An off-centre donor in a parabolic well

The confinement has ω_z = 1. In effective atomic units and without spin, H = ½p² + ½(z − 1)² − 1/r. Enclose E, the second level with L_z = m = 0, in the 3D continuum.

Bounds, including intermediate ones, are rounded outwards (lower ones down, upper ones up). Gaps and percentages come from the printed numbers.

Expanded, H = H₀ − 1/r with H₀ = ½p² + ½z² − z + 0.5. Its spectrum in the sector starts at E₀ = 0.5·1 = 0.5.

Dropping the harmonic terms leaves the Coulomb level n = 2, so E ≥ −1/8. Giving 0.285p² to the attraction puts its level n = 2 at −0.125/0.57. Then H₀ − 0.285p² starts at 0.5·√0.43 ≥ 0.3278. Together, E ≥ 0.1085.

To prove E ≥ ε, show that H − ε has at most one negative eigenvalue. For a share t of the kinetic energy, write H − ε = [t(p² + λ²)/2 − 1/r] + W. The bracket is diagonal in the Sturmians, which are Coulomb functions with the common exponent λ and ⟨1/r⟩ = 1. Its entries are tλn − 1, with n = radial nodes + ℓ + 1, so only the first few are negative. If W ≥ 0, then W ≥ WP(PWP)⁻¹PW for any projector P (Aronszajn), and with P on a few Sturmians that leaves a finite matrix.

Now P takes all Sturmians with n ≤ N. The upper bound is Rayleigh–Ritz's in the same shells, with its own λ, and both are checked in interval arithmetic.
N | functions | λ | t | lower | upper | gap/binding | seconds, given λ
2 | 3 | 1.2 | 0.36 | 0.11 | 1.23 | 8.2 | 0.02
3 | 6 | 1.2 | 0.28 | 0.22 | 1.01 | 5.8 | 0.03
5 | 15 | 1.5 | 0.15 | 0.292 | 0.64 | 2.5 | 0.03
7 | 28 | 1.2 | 0.18 | 0.323 | 0.49 | 1.2 | 0.04
10 | 55 | 1.2 | 0.162 | 0.338 | 0.402 | 0.47 | 0.06
14 | 105 | 1.5 | 0.11 | 0.347 | 0.375 | 0.20 | 0.07
20 | 210 | 2 | 0.063 | 0.3565 | 0.3651 | 0.063 | 0.2
28 | 406 | 2.5 | 0.0409 | 0.3618 | 0.36320 | 0.010 | 1
36 | 666 | 2.5 | 0.0406 | 0.36276 | 0.36299 | 0.0017 | 3
The binding energy obeys 0.13701 ≤ E₀ − E ≤ 0.13724, and relative gaps use its lower end. The earlier lower bounds fall short of the best upper one by 356% (free atom) and 186% (shared kinetic energy).

Keeping only the lowest angular momenta, at N = 20 and the same λ, with t searched afresh:
max ℓ | its weight in ψ at N = 36 (uncertified) | lower | upper
0 | 0.3599 | 0.05 | 1.8
1 | 0.0423 | 0.09 | 0.92
2 | 0.2266 | 0.24 | 0.87
3 | 0.0969 | 0.26 | 0.61
4 | 0.0771 | 0.315 | 0.60

The best Ritz function's moments (uncertified) are ⟨1/r⟩ ≈ 0.263, ⟨x² + y²⟩ ≈ 34.7, ⟨z²⟩ ≈ 1.44 and ⟨z⟩ ≈ 0.964.

Other levels, bounded the same way:
sector | level | lower | upper | level − E ≥ | ≤
m = 1 | 1 | 0.32772 | 0.32793 | −0.03527 | −0.03483
m = 0 | 1 | −0.04960 | −0.04957 | −0.41259 | −0.41233

Varying a factor on the confining frequencies:
factor | E₀ | binding at least | at most
0.3 | 0.15 | 0.14589 | 0.14590
0.7 | 0.35 | 0.14105 | 0.14127
1 | 0.5 | 0.13701 | 0.13724